Torsional levels of acryloyl chloride

Let φ be the O–C–C–C dihedral angle of acryloyl chloride (SMILES C=CC(=O)Cl). In cm⁻¹, on 2π-periodic functions,

H = −(d/dφ)F(d/dφ) + V, F = 1.59 − 0.15 cos φ + 0.22 cos 2φ − 0.04 cos 3φ,
V = 954 − 59 cos φ − 998 cos 2φ + 84 cos 3φ + 69 cos 4φ.

V was fitted to MP2/def2-TZVP energies along a relaxed scan (rms error 5 cm⁻¹), and F to the inverse reduced moment of inertia; the rounded numbers define H. Let E₀ < E₁ < … be the levels whose states are even in φ. Bound the ground level E₀ and the spacings above it, and find what they prove about the shape of acryloyl chloride. All claims are about this model, not about experiment.

Bounds, including derived ones, the tabulated min U and any figure marked "at least", are rounded outwards (lower ones down, upper ones up). Percentages come from the printed numbers.

Between 0° and 180°, V peaks at 93° (2030.4). The well at 0° has V = 50.000 and V″ = 2191.00, so its harmonic quantum is √(2·1.62000·2191.00) = 84.255 and its harmonic ground level 92.128. The well at 180° has V = 0.000 and V″ = 3585.00, so its harmonic quantum is √(2·2.00000·3585.00) = 119.750 and its harmonic ground level 59.875.

For any S(φ), Barta's inequality with exp S gives E₀ ≥ min U, where U = V − (FS′)′ − FS′². A cosine series S makes U a polynomial in cos φ, whose minimum is checked by Sturm's theorem.

S = −14 cos φ gives U ≈ 809.0 − 74.3 cos φ − 862.2 cos 2φ + 76.0 cos 3φ + 80.9 cos 4φ − 2.0 cos 5φ, with the minima 27.3 at 0° and 28.0 at 180°.

S = −12.1 cos φ + 4.3 cos 2φ gives a U with the minima 58.26 at 0° and 58.06 at 173°.

S = −24.84376 cos φ + 4.40552 cos 2φ + 1.43127 cos 3φ gives a U with the minima 59.1688 at 0°, 59.1688 at 167° and 59.1688 at 180°.

cosines in S | best min U found | distance to the upper bound 59.178940, relative to the zero-point energy 59.2 | time
1 | 27.3 | 54% | 60 ms
2 | 58.0 | 2.0% | 90 ms
3 | 59.168 | 0.018% | 200 ms
4 | 59.178878 | 0.00010% | 300 ms

Excited levels need another argument. Keep cos mφ for m ≤ M. Within the omitted waves H ≥ 1.36m², and only the first 4 of them couple back, so a finite matrix bounds every level from below. That floor passes E₁ only from m ≈ √(92.33/1.36) = 8.2. The upper ends are Ritz values, and the results after this table use M = 30. Rows that would repeat the one above are left out.

M | E₀ | E₁ | time
6 | [−190, 92] | [−165, 117] | 6 ms
12 | [−18, 60] | [20, 93] | 9 ms
18 | [59.1738, 59.1804] | [92.33226, 92.33324] | 10 ms
24 | [59.178939, 59.178940] | [92.333064, 92.333065] | 20 ms

In this table Barta's bound with 4 cosines is passed at M = 24. The lowest harmonic level, 59.875, is too high by at least 0.69.

With E₁ in [92.333064, 92.333065], the spacing E₁ − E₀ is 33.154 to 33.155. The same truncation works in the other sector, where the bounds are subtracted before rounding. Among sin mφ, the lowest level is 118.30 to 118.31 above E₀. E₀ is about 1971.2 below the lowest peak, at 93°.

Which levels belong to the well at 0°? A Ritz vector's residual, over the certified distance to the neighbouring levels, bounds the error in any probability (Davis–Kahan), here by 2×10⁻⁷. The weights from 0° to 93°, with its symmetric images, are:

level | energy | weight
E₀ | [59.178939, 59.178940] | ≤ 0.001
E₁ | [92.333064, 92.333065] | ≥ 0.999

So E₁ is the first of these levels to lie mostly in that range, and it is below the well's rim, 2030.4. That conformer of acryloyl chloride is 33.154 to 33.155 cm⁻¹ above the ground level. Against the well at 180°, the minima alone would say 50.00, and the harmonic levels 32.25.

Gaps and ratios use the printed bounds unless stated. Intermediate decimals and uncertified values are each rounded from full precision, but the harmonic levels and the differences between wells use the printed ones.